Delsarte–Yudin bounds for 94 particles on the sphere S³ with the Riesz repulsion 1/r⁵

N = 94 classical particles lie on the unit sphere in ℝ⁴, and r is the chord between two. The energy E sums 1/r⁵ over all 4371 pairs, and E₀ is its minimum.

Bounds are rounded outwards (lower ones down, upper ones up). Gaps come from the printed bounds, and shares of the gap are rounded so that they add up.

With t = x·y = 1 − r²/2, a pair has f(t) = 1/(2 − 2t)^(5/2). The zonal polynomials of S³ are P₁ = t, P₂ = (4t² − 1)/3, P₃ = 2t³ − t, P₄ = (16t⁴ − 12t² + 1)/5, P₅ = (16t⁵ − 16t³ + 3t)/3, P₆ = (64t⁶ − 80t⁴ + 24t² − 1)/7, P₇ = 16t⁷ − 24t⁵ + 10t³ − t, … By the addition theorem, each structure factor S_k = 1 + (1/47) Σ_pairs P_k(t) is a sum of squares. For h = Σ c_k P_k,
E = 4418 c₀ − 47 h(1) + Σ_pairs (f − h) + 47 Σ_(k≥1) c_k S_k,
so E₀ ≥ 4418 c₀ − 47 h(1) if h ≤ f and c₁, c₂, … ≥ 0.

Where should h touch f? The uniform moments are ⟨t^j⟩ = 0, 1/4, 0, 1/8, 0, 5/64, 0, 7/128, 0, … If S₁ to S_m vanished, a particle's 93 partners would have Σ t^j = 94⟨t^j⟩ − 1 = −1, 45/2, −1, 43/4, −1, 203/32, −1, 265/64, −1, … up to j = m. Rule m, the Gauss or Radau quadrature for these sums, puts w partners at each root t of a polynomial. As f's derivatives are nonnegative, its Hermite interpolant there is an h ≤ f. Each has c_k ≥ 0, and proves E₀ ≥ 47 Σ w f. The last column is the rule's own 1 + Σ w P_(m+1)(t), which no real configuration can make negative. The table skips some m, and its entries are calculated from the unrounded t and w.
m | polynomial | t (w) | f(t) | lower bound | S_(m+1)
1 | 93t + 1 | −0.011 (93) | 0.1721 | 752 | −30
2 | (t + 1)(184t − 43) | −1 (18.43), 0.234 (74.57) | 0.03125, 0.3439 | 1232 | −33
3 | 178t² + 6t − 43 | −0.509 (45.92), 0.475 (47.08) | 0.06324, 0.8849 | 2094 | −17
4 | (t + 1)(258t² − 74t − 43) | −1 (6.51), −0.289 (51.22), 0.576 (35.28) | 0.03125, 0.09366, 1.511 | 2740 | −18
7 | 512t⁴ + 80t³ − 354t² − 30t + 27 | −0.818 (12.15), −0.340 (32.19), 0.254 (33.44), 0.747 (15.23) | 0.03968, 0.08507, 0.3676, 5.513 | 4674 | −6.4
8 | (t + 1)(720t⁴ − 128t³ − 432t² + 48t + 27) | −1 (1.55), −0.703 (17.54), −0.212 (31.76), 0.328 (28.92), 0.765 (13.23) | 0.03125, 0.04672, 0.1092, 0.4784, 6.574 | 4942 | −5.0
9 | 208t⁵ + 80t⁴ − 176t³ − 48t² + 27t + 3 | −0.882 (6.52), −0.556 (20.25), −0.100 (28.99), 0.380 (25.14), 0.774 (12.11) | 0.03638, 0.05852, 0.1393, 0.5834, 7.268 | 5081 | −0.66
10 | (t + 1)(768t⁵ + 240t⁴ − 640t³ − 144t² + 96t + 9) | −1 (0.39), −0.852 (7.35), −0.532 (20.11), −0.087 (28.38), 0.384 (24.74), 0.774 (12.03) | 0.03125, 0.03785, 0.06088, 0.1435, 0.5939, 7.317 | 5089 | 6.9
At m = 11, 96t⁶ + 672t⁵ + 160t⁴ − 560t³ − 132t² + 84t + 9 has a root outside (−1, 1). Rule 10 has S₁₂ = 5.7, S₁₃ = −5.5, S₁₄ = −0.022, S₁₅ = 1.3, S₁₆ = 0.77.

For an explicit h of degree 7, round the nodes to −0.8, −0.8, −0.35, −0.35, 0.25, 0.25, 0.75, 0.75 (doubled where h is tangent). Calculated unrounded and shown to 4 decimals, f's divided differences are
order 0: 0.0407, 0.0407, 0.0835, 0.0835, 0.3629, 0.3629, 5.6569, 5.6569
order 1: 0.0565, 0.0951, 0.1546, 0.4657, 1.2096, 10.5879, 56.5685
order 2: 0.0859, 0.1321, 0.5185, 1.2399, 18.7566, 91.9612
order 3: 0.1027, 0.368, 1.2024, 15.9243, 146.4092
order 4: 0.2526, 0.7947, 13.3835, 118.6227
order 5: 0.5163, 8.1218, 95.6719
order 6: 4.9068, 56.484
order 7: 33.2756
h = 0.0407 + 0.0565(t + 0.8) + 0.0859(t + 0.8)² + 0.1027(t + 0.8)²(t + 0.35) + 0.2526(t + 0.8)²(t + 0.35)² + 0.5163(t + 0.8)²(t + 0.35)²(t − 0.25) + 4.9068(t + 0.8)²(t + 0.35)²(t − 0.25)² + 33.2756(t + 0.8)²(t + 0.35)²(t − 0.25)²(t − 0.75)
= 0.0753 + 0.5792t + 3.4113t² + 0.2456t³ − 19.7365t⁴ − 9.1194t⁵ + 39.8462t⁶ + 33.2756t⁷
= 1.574 + 5.1312 P₁ + 8.2668 P₂ + 10.1211 P₃ + 9.3973 P₄ + 7.6489 P₅ + 4.3582 P₆ + 2.0797 P₇.
Here f − h = (t + 0.8)²(t + 0.35)²(t − 0.25)²(t − 0.75)² f⁽⁸⁾(ξ)/40320 ≥ 0, h(1) = 48.5772 and E₀ ≥ 4670.

Rule 10 violates S₁₃ ≥ 0. Linear programs go further, with h ≤ f proved in interval arithmetic.
degree | k > 10 held at S_k ≈ 0 | nearest shells t (w) with w ≥ 0.01, uncertified | lower bound | next S_k ≤ −0.002 (k ≤ 30) | seconds
13 | 13 | −0.043 (24.73), 0.394 (23.73), 0.776 (11.88) | 5103 | S₁₄ = −3.0 | 0.07
14 | 13, 14 | 0.012 (18.67), 0.4 (22.86), 0.776 (11.82) | 5108 | S₁₅ = −3.6 | 0.1
15 | 13, 14, 15 | 0.156 (12.76), 0.425 (19.32), 0.778 (11.56) | 5129.5 | S₁₆ = −1.3 | 0.1
16 | 13, 14, 15, 16 | 0.199 (12.42), 0.433 (17.85), 0.778 (11.52) | 5131.4 | S₁₇ = −1.2 | 0.1
30 | 13, 14, 15, 16, 17, 22, 25 | 0.252 (12.53), 0.447 (15.45), 0.779 (11.44) | 5136.7 | – | 0.2

The best of 1000 numerical descents has, numerically, 15 kinds of site, with t from −0.963 to 0.816. Its verified energy gives 5136.7 ≤ E₀ ≤ 5226.0. Relative to the upper bound, the gap is 86% at degree 1, 76% at 2, 60% at 3, 48% at 4, 11% at 7, 5.4% at 8, 2.8% at 9, 2.6% at 10, 2.4% at 13, 2.3% at 14, 1.8% at 15, 1.8% at 16 and 1.7% at 30.

Of the remaining gap of 89.3, Σ (f − h) supplies 50.2% (all shares are uncertified, and from unrounded values). Here the trial's pairs are assigned to the relaxed optimum's nearest shell in t, for the first 7 of 9:
r | partners, relaxed | partners, trial | share of gap
0.666 | 11.4 | 11.57 | 39.1%
1.052 | 15.5 | 16.17 | 4.4%
1.223 | 12.5 | 12.28 | 0.3%
1.453 | 15.2 | 14.51 | 0.1%
1.549 | 10.4 | 10.43 | under 0.1%
1.653 | 5.47 | 6.79 | under 0.1%
1.766 | 12.1 | 10.21 | 0.1%
The S_k supply 49.8%, with 20.3% from those that the next table leaves out. Forbidding P_k at degree 30 adds the last column to the relative gap. A 0 means zero within the solvers' tolerance.
k | c_k | relaxed S_k | trial S_k | share of gap | loss
1 | 6.56 | 0 | 2.5×10⁻⁵ | under 0.1% | 93%
2 | 11.0 | 0 | 0.0036 | 2.1% | 80%
6 | 9.50 | 0 | 0.0086 | 4.3% | 27%
8 | 3.05 | 0 | 0.092 | 14.8% | 7.6%
9 | 1.20 | 0 | 0.043 | 2.7% | 2.5%
10 | 0 | 1.3 | 1.8 | 0% | 0
11 | 0 | 5.6 | 4.6 | 0% | 0
12 | 0 | 1.7 | 1.6 | 0% | 0
13 | 0.429 | 0 | 0.25 | 5.6% | 0.72%

No slack term can exceed the gap, so a ground state has every r ≥ 0.37 (by interval bounds on the last f − h; the trial's least is 0.607) and S₁ ≤ 89.3/(47c₁) ≤ 0.29, or |Σx| ≤ 5.3.